Raising a 2-RDM bound without knowing the answer: 12 electrons in 8 orbitals of the molecule ON=S with its N–S bond stretched to 3.30 Å

The molecule HNOS (SMILES ON=S), with its N–S bond stretched from 1.55 to 3.30 Å. It lies in the xy plane. Bond lengths in Å: O–N 1.33. We keep 12 electrons in 8 localized RHF/cc-pVDZ orbitals, and freeze the other 20. Filled in the mean field: 1 = s(S), 2 = s(N), 3 = p(N), 4 = πz(O–N), 5 = pz(S), 6 = p(S). Empty: 7 = πz*(O–N), 8 = p′(S).

H = Σ h_pq E_pq + ½ Σ (pq|rs)(E_pq E_rs − δ_qr E_ps), where E_pq = a_p†a_q + b_p†b_q, and a and b annihilate up and down electrons. Our bounds are for this finite model, defined by these rounded integrals, with h_pq = h_qp, (pq|rs) = (qp|rs) = (rs|pq) and all others zero. Repulsion integrals under 2 were replaced by their mean field. All energies are in millihartree.
h11 = −4023, h22 = −4435, h33 = −4043, h44 = −3516, h55 = −3431, h66 = −3432, h77 = −3939, h88 = −3517, h12 = −7, h13 = 12, h16 = 18, h18 = −149, h23 = 98, h26 = 1, h28 = 54, h36 = −4, h38 = −66, h45 = −5, h47 = 311, h57 = 6, h68 = 7
(11|11) = 526, (11|22) = 167, (11|33) = 165, (11|44) = 132, (11|55) = 476, (11|66) = 476, (11|77) = 154, (11|88) = 475, (22|22) = 737, (22|33) = 648, (22|44) = 352, (22|55) = 163, (22|66) = 163, (22|77) = 636, (22|88) = 186, (33|33) = 677, (33|44) = 381, (33|55) = 161, (33|66) = 161, (33|77) = 601, (33|88) = 183, (44|44) = 672, (44|55) = 130, (44|66) = 130, (44|77) = 456, (44|88) = 140, (55|55) = 473, (55|66) = 420, (55|77) = 151, (55|88) = 420, (66|66) = 473, (66|77) = 151, (66|88) = 420, (77|77) = 667, (77|88) = 170, (88|88) = 472
(15|15) = 104, (16|16) = 104, (18|18) = 102, (23|23) = 121, (24|24) = 14, (27|27) = 113, (28|28) = 4, (34|34) = 5, (37|37) = 31, (38|38) = 10, (47|47) = 102, (56|56) = 26, (58|58) = 26, (68|68) = 26
(11|23) = −18, (11|28) = 8, (11|38) = −28, (11|47) = −10, (11|57) = 6, (22|18) = 29, (22|28) = −29, (22|38) = 53, (22|45) = 2, (22|47) = −114, (22|57) = −6, (33|16) = −3, (33|18) = 28, (33|23) = 6, (33|28) = −22, (33|38) = 57, (33|47) = −95, (33|57) = −6, (33|68) = −2, (44|16) = −6, (44|18) = 17, (44|28) = −9, (44|38) = 27, (44|47) = 117, (44|57) = −4, (44|68) = −2, (55|23) = −17, (55|28) = 7, (55|38) = −24, (55|47) = −10, (55|57) = 6, (66|23) = −17, (66|28) = 7, (66|38) = −24, (66|47) = −9, (66|57) = 5, (77|16) = −2, (77|18) = 25, (77|23) = 4, (77|28) = −24, (77|38) = 50, (77|47) = −82, (77|57) = −6, (88|18) = 2, (88|23) = −22, (88|28) = 7, (88|38) = −27, (88|47) = −13, (88|57) = 4
(12|18) = 3, (13|18) = −9, (15|17) = 2, (15|27) = −3, (16|23) = 2, (18|23) = −6, (18|47) = −3, (23|28) = 13, (24|27) = −38, (24|78) = 2, (25|27) = −2, (27|37) = 2, (27|78) = −5, (28|38) = −4, (28|47) = 5, (34|37) = −12, (35|58) = −2, (36|68) = −2, (37|78) = 4, (38|47) = −10

We want a good lower bound on the energy E of the lowest singlet, and will compare with a trial state only at the end. The variational 2-RDM (two-electron reduced density matrix) lower bound, or bootstrap, is a semidefinite program. Its unknowns are the one- and two-body moments (expectation values), and it minimizes ⟨H⟩ under conditions that the true state meets. The moments that it finds, the minimizer, need not be those of any state. They can be taken real, and averaged over spin rotations and the changes of orbitals' signs that leave H unchanged. We start with the sum rules ⟨N⟩ = 12, ⟨E_pq N⟩ = 12⟨E_pq⟩ and ⟨S²⟩ = 0, and with ⟨O†O⟩ ≥ 0 for every O that removes two electrons (the P condition), adds two (Q) or moves one (G). At each step we try further conditions, going on to larger ones, up to a limit, if none gains much. We shortlist them by their results, and from that list keep the cheapest that gains at least two thirds as much as the best.

For orbital 1, say, α1 = a1†a1, β1 = b1†b1, α1′ = 1 − α1, n1 = E11, m1 = 2 − n1, q1 = n1 − 1, S1 is its spin, and z1 and s1 project on zero and single occupation. Numbers are computed in floating point unless they are called proved. Proved bounds are rounded outwards. Unproved energies and gains can be off by 1 in their last digit, as we round them so that they add up. Working uses the printed numbers, an expectation value given without working uses the unrounded moments, and a 0 may be a small number rounded.

Step 1. P, Q and G give −26557.637. We show a few of the moments, rounded, in units of 10⁻⁴.
moment | meaning | minimizer
q5 | excess electrons in pz(S) | 483
q3 | excess electrons in p(N) | 450
m6 | holes in p(S) | 409
q3q8 | excess electrons in p(N) times excess electrons in p′(S) | −538
q5m6 | excess electrons in pz(S) times holes in p(S) | 335
q5q7 | excess electrons in pz(S) times excess electrons in πz*(O–N) | −220
S5·S7 | spin correlation of pz(S) and πz*(O–N) | −4850
S3·S8 | spin correlation of p(N) and p′(S) | −4728
S7·S8 | spin correlation of πz*(O–N) and p′(S) | −4613
E83 | an electron from p(N) to p′(S) | −1918
E75 | an electron from pz(S) to πz*(O–N) | −1150
E86 | an electron from p(S) to p′(S) | −739

Erdahl's T1 condition is ⟨O†O + OO†⟩ ≥ 0 for any sum O of products of three annihilators. The three-body terms cancel. T2 is like T1, but for products of a creator followed by two annihilators. The negative eigenvalues of the whole T1 matrix, over spin orbitals, add up to −3309 in those units, with most weight on products of the orbitals 377 (19%), 337 (17%), 588 (17%) and 558 (13%). Those of T2 add up to −21913, led by 8†37 (9%), 3†58 (8%), 5†37 (8%) and 7†58 (8%).

To find the numbered tests, we scan thousands of simple inequalities at the minimizer, and pick a few that it breaks, favouring short ones with a large estimated gain.

T2′ extends T2 by letting each of its two squares add its own single annihilators, on any of the same orbitals, to O.
(1) This tests the amplitude for moving two electrons from p(N) and πz*(O–N) to pz(S) and p′(S) with the T2′ operators u = q7a5, v = q3a5 and w = E87a3, writing (u,v) for ⟨u†v + vu†⟩.
(u,u) = ⟨1 − s7⟩ = 10000 − 9791 = 209
(v,v) = ⟨1 − s3⟩ = 10000 − 9421 = 579
(w,w) = ⟨½ + ½ q3q7 − ½ q3q8 − ½ q7q8 − 2 S7·S8⟩ = 5000 + ½(−132) − ½(−538) − ½(107) − 2(−4613) = 14375.5
(u,v) = ⟨q3q7⟩ = −132
(u,w) = ⟨−½ E53E87⟩ = −½(4508) = −2254
(v,w) = ⟨−½ E53E87⟩ = −½(4508) = −2254
For O = 6u + 4v + w, (O,O) = 36(209) + 16(579) + 14375.5 + 48(−132) + 12(−2254) + 8(−2254) = −20252.5, which is impossible.

(2) This tests the amplitude for moving two electrons from p(N) and πz*(O–N) to pz(S) and p′(S) with the T1 operators u = a3a7b7 and v = a5a7b8.
(u,u) = ⟨α3α7β7 + α3′α7′β7′⟩ = ⟨½ − ½ s7 + ½ q3q7⟩ = 5000 − ½(9791) + ½(−132) = 38.5
(v,v) = ⟨α5α7β8 + α5′α7′β8′⟩ = ⟨¼ + ¼ q5q7 + ¼ q5q8 + ¼ q7q8 + ⅓ S5·S7 − ⅓ S5·S8 − ⅓ S7·S8⟩ = 2500 + ¼(−220) + ¼(−112) + ¼(107) + ⅓(−4850) − ⅓(2270) − ⅓(−4613) ≈ 1608
(u,v) = ⟨a5†b8†b7a3⟩ = ⟨⅓ E53E87 + ⅙ E83E57⟩ = ⅓(4508) + ⅙(−4366) = 775
For O = 3u − v, (O,O) = 9(38.5) + 1608 − 6(775) = −2695.5, which is impossible.

(3) An odd number of electrons in s(N) and πz(O–N) leaves a net spin. With Y = m2 + m4 − 2 q7 − 1 and T = S2 + S4, Y + 2Tz is odd, so its square is at least 1, and averaging over rotations gives 3Y² + 4T² ≥ 3.
⟨Y²⟩ = ⟨5 − m2 − m4 + 4 q7 + 2 z2 + 2 z4 − 4 s7 + 2 m2m4 − 4 m2q7 − 4 m4q7⟩ = 50000 − 14 − 23 + 4(−203) + 2(6) + 2(6) − 4(9791) + 2(3) − 4(11) − 4(20) = 9893
⟨T²⟩ = ⟨¾ s2 + ¾ s4 + 2 S2·S4⟩ = ¾(2) + ¾(10) + 2(0) = 9
⟨3Y² + 4T² − 3⟩ = 3(9893) + 4(9) − 30000 = −285, which is impossible.

Braces limit O to some orbitals. Three sets in braces give the orbitals for each of O's three factors. Doublet or quartet limits O to that spin. We can ask that a few orbitals have a positive reduced density matrix, with only the electron numbers and spins that the other orbitals can complete. Its higher moments are new unknowns, shared with any other condition on those orbitals. The Brillouin conditions are ⟨[H, E_pq]⟩ = 0, which holds in any eigenstate.
A condition's cost is its number of Lagrange multipliers: one for an equation or inequality, and r(r + 1)/2 for each spin block with r rows, which makes 6304 for P, Q and G. Its least eigenvalue is that of its matrix at the current minimizer, in the moments' units, with a row for each distinct product of operators. Its gain is the rise in the bound when we add it and solve again. A density matrix has a row for each allowed state. Higher moments are chosen to make the least eigenvalue as large as possible, even where kept conditions share them.
To search for good orbitals for a type of condition, we estimate the gains of many choices, solve with up to three of the most promising, and list the best. Other candidates may just take the orbitals of a numbered test. In all we solve with 16 conditions, and list 12.
condition | cost | least eigenvalue | gain
(3) alone | 1 | – | 0.084
(2) alone | 1 | – | 0.691
(1) with any coefficients | 6 | −458 | 0.419
T1 on {7}{3,5}{7,8} | 24 | −308 | 0.771
Brillouin conditions | 28 | – | 0.000
doublet T1 on {3,5}{7,8}{7,8} | 36 | −308 | 0.781
(3) for every choice of orbitals | 168 | – | 0.086
T2 on {3,8}†{3,5}{3,7,8} | 308 | −350 | 0.732
density matrix of {3,5,7,8} | 507 | −30 | 1.620
T2′ on {3,7,8} | 606 | −153 | 0.088
doublet T2 on {3,5,6,7}†{3,7,8}{3,7,8} | 666 | −389 | 0.926
T1 on {2,3,5,7,8} | 875 | −380 | 1.187
Nothing comes from the Brillouin conditions, since P, Q and G are the same in any orbitals, so that no rotation of the minimizer can lower its energy. We keep the density matrix of {3,5,7,8}, and the bound rises to −26556.017.

Step 2. From here on we mostly pick moments that have changed a lot, or that a test below depends on.
moment | meaning | last minimizer | minimizer
q7 | excess electrons in πz*(O–N) | −203 | −85
s7 | πz*(O–N) singly occupied | 9791 | 9914
z4 | πz(O–N) empty | 6 | 4
E74 | an electron from πz(O–N) to πz*(O–N) | −105 | −81
E35E85 | electrons from pz(S) to p(N) and from pz(S) to p′(S) | −278 | −6

The negative eigenvalues of T1 add up to −216, led by 378 (30%), 388 (7%), 788 (7%) and 477 (6%). Those of T2 add up to −1307, led by 7†37 (6%), 3†37 (6%), 8†37 (5%) and 3†78 (5%).

(4) X = m4 − q7, or 3 less the electrons in πz(O–N) and πz*(O–N), takes integer values, so X² ≥ X.
⟨X⟩ = ⟨m4 − q7⟩ = 16 − (−85) = 101
⟨X²⟩ = ⟨1 + m4 + 2 z4 − s7 − 2 m4q7⟩ = 10000 + 16 + 2(4) − 9914 − 2(14) = 82
⟨½X(X − 1)⟩ = ½(82) − ½(101) = −9.5, which is impossible.

We solve with 22 conditions, and list 12. From a long list like this one we also drop some at random, but never the best of all.
condition | cost | least eigenvalue | gain
density matrix of {4,7} | 15 | −1.6 | 0.054
(4) for every choice of orbitals | 28 | – | 0.054
density matrix of {3,6,8} | 91 | −4.7 | 0.041
T2 on {1,2,3,8}†{2}{1,3,8} | 378 | −1.1 | 0.013
T1 on {2,3,5,7,8} | 875 | −3.0 | 0.015
density matrices of {1,2,3,8} and {3,6,7,8} | 1014 | −3.5 | 0.203
quartet T2 on {1,2,3,7,8} | 1275 | −1.4 | 0.026
T1 on {1,3,4,6,7,8} | 2695 | −29 | 0.057
T2′ on {1,2,3,8} | 2928 | −2.0 | 0.037
T2′ on {1,2,4,7,8}†{7,8}{3,5,7,8} | 3100 | −3.4 | 0.089
T1 on {2,3,4,5,6,7,8} | 6958 | −37 | 0.073
T2′ on {2,3,4,7,8}†{2,3,7,8}{3,4,7,8} | 9150 | −4.1 | 0.057
The last addition has cut the gain of T1 on {2,3,5,7,8} from 1.187 to 0.015. We keep the density matrices of {1,2,3,8} and {3,6,7,8}, and the bound rises to −26555.814.

Step 3. The unit is now 10⁻⁵.
moment | meaning | last minimizer | minimizer
q5 | excess electrons in pz(S) | 4810 | 595
s5 | pz(S) singly occupied | 95178 | 99398
s7 | πz*(O–N) singly occupied | 99138 | 99530
z4 | πz(O–N) empty | 37 | 18
E74E38 | electrons from πz(O–N) to πz*(O–N) and from p′(S) to p(N) | −1732 | −1324

The negative eigenvalues of T1 add up to −190, led by 337 (26%), 788 (23%), 477 (17%) and 377 (9%). Those of T2 add up to −3247, led by 3†58 (4%), 8†35 (3%), 4†47 (3%) and 5†57 (2%).

(5) X = m2 + m4 − q7, or 5 less the electrons in s(N), πz(O–N) and πz*(O–N), takes integer values, so X² ≥ X.
⟨X⟩ = ⟨m2 + m4 − q7⟩ = 74 + 114 − (−364) = 552
⟨X²⟩ = ⟨1 + m2 + m4 + 2 z2 + 2 z4 − s7 + 2 m2m4 − 2 m2q7 − 2 m4q7⟩ = 100000 + 74 + 114 + 2(21) + 2(18) − 99530 + 2(10) − 2(37) − 2(95) = 492
⟨½X(X − 1)⟩ = ½(492) − ½(552) = −30, which is impossible.

We solve with 11 conditions, and list 9.
condition | cost | least eigenvalue | gain
density matrix of {2,4,7} | 91 | −2.2 | 0.019
density matrices of {1,2,4}, {1,2,5}, {1,2,6} and {1,2,7} | 364 | −0.17 | 0.001
density matrices of all pairs | 420 | −3.1 | 0.008
density matrix of {3,4,7,8} | 507 | −4.1 | 0.080
T2′ on {1,2,4,7,8}†{7,8}{3,5,7,8} | 3100 | −17 | 0.042
T1 on {1,2,3,4,6,7,8} | 6958 | −15 | 0.001
doublet T1 on {3,4,5,6,7,8}{3,4,5,6,7,8}{1,2,4,5,6,7,8} | 10153 | −55 | 0.006
all of T1 | 15792 | −55 | 0.006
T2 on {1,2,3,4,7,8}†{3,4,7,8}{1,2,3,5,8} | 28689 | −41 | 0.051
We keep the density matrix of {3,4,7,8}, and the bound rises to −26555.734.

We stop here, as the conditions' gains have become small next to their total so far.

How much is still missing? The bound has risen by 1.903, while the sum of T2's negative eigenvalues, in units of 10⁻⁴, has gone from −21913 to −267. But that sum can't see what T2 itself misses, so a small one doesn't mean a small gap. To know, we need an upper bound.
A configuration lists the number of electrons in each orbital. The upper bound comes from a trial state, here the lowest singlet eigenvector, at −26555.479. Its main configurations, with their weights rounded down, are 22121211 94.7%, 22221210 3.8%, 22121112 0.76%, 22021212 0.25%, 22122201 0.21%, 12221211 0.02%. So the gap was 2.158 and is now 0.255, with 88% of it closed.

These three additions cost 2028. Leaving out each addition in turn would lose 1.287, 0.148 and 0.080. For comparison, P, Q and G would leave 0.750 with all of T1 at a cost of 15792, or 0.225 with all of T2′ at a cost of 164856.

For the conditions that we kept, the Lagrange multipliers write H as a constant plus terms with nonnegative expectation values (a sum-of-squares certificate, too long to print). Rounding them and the trial state, checking in exact arithmetic and rounding the result outwards proves −26555.735 ≤ E ≤ −26555.479.
Evaluating the certificate in the trial state shows where the remaining gap is, rounded so as to add up: 0.081 in Q, 0.085 in G, 0.030 in the density matrix of {3,5,7,8}, 0.045 in the density matrices of {1,2,3,8} and {3,6,7,8} and 0.014 in the density matrix of {3,4,7,8}. The other condition has under 0.001.